A strict-correlation bound on the ground state of two electrons hopping on 11 sites of a square lattice

A finite lattice model has two spin-½ electrons, at most two per site. The sites are A (0,0), B (0,1), C (1,1), D (2,1), E (4,1), F (5,1), G (2,2), H (3,2), J (4,2), K (2,3), L (2,4):

  A
  B C D   E F
      G H J
      K
      L

The softened Coulomb pair energy 120/(r + 2) is rounded to w = 40, 35, 30, 28, 25, 24, 23, 21, 20, 20, 19, 19, 17, 17 at squared distances r² = 1, 2, 4, 5, 8, 9, 10, 13, 16, 17, 18, 20, 25, 26. A pair on one site has w = 60. A trap 2r² around G gives the rounded site energies v = A 16, B 10, C 4, D 2, E 10, F 20, G 0, H 2, J 8, K 2, L 8. With n_i counting the particles on site i, the Hamiltonian is Ĥ = T + Σ v_i n_i + W, where W is the total repulsion and T hops with amplitude −t = −15 along the bonds AB, BC, CD, DG, EF, EJ, GH, GK, HJ, KL. E₀ is its lowest eigenvalue.

Bounds are rounded outwards (lower ones down, upper ones up). Gaps come from the printed numbers.

The pair energies are
   A  B  C  D  E  F  G  H  J  K  L
A 60 40 35 28 20 17 25 21 19 21 19
B    60 40 30 20 17 28 23 20 25 21
C       60 40 24 20 35 28 23 28 23
D          60 30 24 40 35 28 30 24
E             60 40 28 35 40 25 21
F                60 23 28 35 21 19
G                   60 40 30 40 30
H                      60 40 35 28
J                         60 28 25
K                            60 40
L                               60

Upper bounds. Without hopping, a best configuration (list of occupied sites) is CH, with repulsion 28 and site energy 6, so E₀ ≤ 34. A trial vector from diagonalizing 121 states of least |S_z| gives E₀ ≤ −20.37, with ⟨n⟩ = A 0.03, B 0.13, C 0.25, D 0.30, E 0.07, F 0.01, G 0.46, H 0.28, J 0.16, K 0.24, L 0.07. Gaps are relative to the 54.37 that hopping gains.

Lower bounds. For any potential u, Ĥ = (T + Σ (v_i + u_i) n_i) + (W − Σ u_i n_i). The first part describes free fermions, and is at least the sum of its lowest filled levels, which are rounded down here. The second is classical, and is at least its minimum over the 66 configurations.
1. Take u = 0. The filled levels sum to −2·28.84 = −57.68. The classical minimum is 17, at AF (tied with BF). So E₀ ≥ −40.68 (gap 37%).
2. Take u = −v, which leaves bare hopping. The filled levels sum to −2·31.12 = −62.24. The classical minimum is 28 + 6 = 34, at CH (tied with CK, DK and DL). So E₀ ≥ −28.24 (gap 14%).
3. Take the mean field of the trial occupations, Σ_{j≠i} w_ij ⟨n_j⟩ + 30⟨n_i⟩, rounded and shifted: u = (4, 8, 16, 20, 9, 0, 21, 19, 11, 17, 7). The filled levels sum to −2·10.87 = −21.74. The classical minimum is 28 − 35 = −7, at CH (tied with DK). So E₀ ≥ −28.74 (gap 15%).
4. Maximize over u, which is Kohn–Sham theory with the strictly correlated functional, and round: u = (2, 5, 10, 16, 5, 0, 22, 17, 7, 13, 7). The filled levels sum to −2·13.27 = −26.54. The classical minimum is 25 − 24 = 1, at AG (tied with 10 others). So E₀ ≥ −25.54 (gap 9.5%).

Before u is rounded, mixtures of the free ground states and of the classical minima share one density, A 0.03, B 0.13, C 0.25, D 0.31, E 0.09, F 0.02, G 0.44, H 0.25, J 0.18, K 0.24, L 0.07 (uncertified; rounding makes them total 2.01). The determinant of the filled levels is itself a trial state, with energy at most −17.9. The gap of 5.17 has two sources: the trial vector lies 1.23 above step 4's sum of levels and 3.94 above its classical minimum. Eight of the vector's likeliest configurations are
configuration | repulsion W | Σu | W − Σu above its minimum | probability
DG | 40 | 38 | 1 | 0.077
CG | 35 | 32 | 2 | 0.070
GH | 40 | 39 | 0 | 0.060
DH | 35 | 33 | 1 | 0.057
CH | 28 | 27 | 0 | 0.056
DK | 30 | 29 | 0 | 0.052
GK | 40 | 35 | 4 | 0.047
GJ | 30 | 29 | 0 | 0.043

Changing the hopping, with u optimized anew and each gap relative to that hopping's gain:
t | E₀ ≥, with u = 0 | E₀ ≥, best u | E₀ ≤ | gap
1 | 14.9 | 31.11 | 31.90 | 38%
2 | 11.4 | 27.36 | 29.11 | 36%
8 | −12.2 | 3.11 | 7.40 | 16%
15 | −40.7 | −25.54 | −20.37 | 9.5%
20 | −61.3 | −46.08 | −40.65 | 7.3%
80 | −309.5 | −294.51 | −288.27 | 1.9%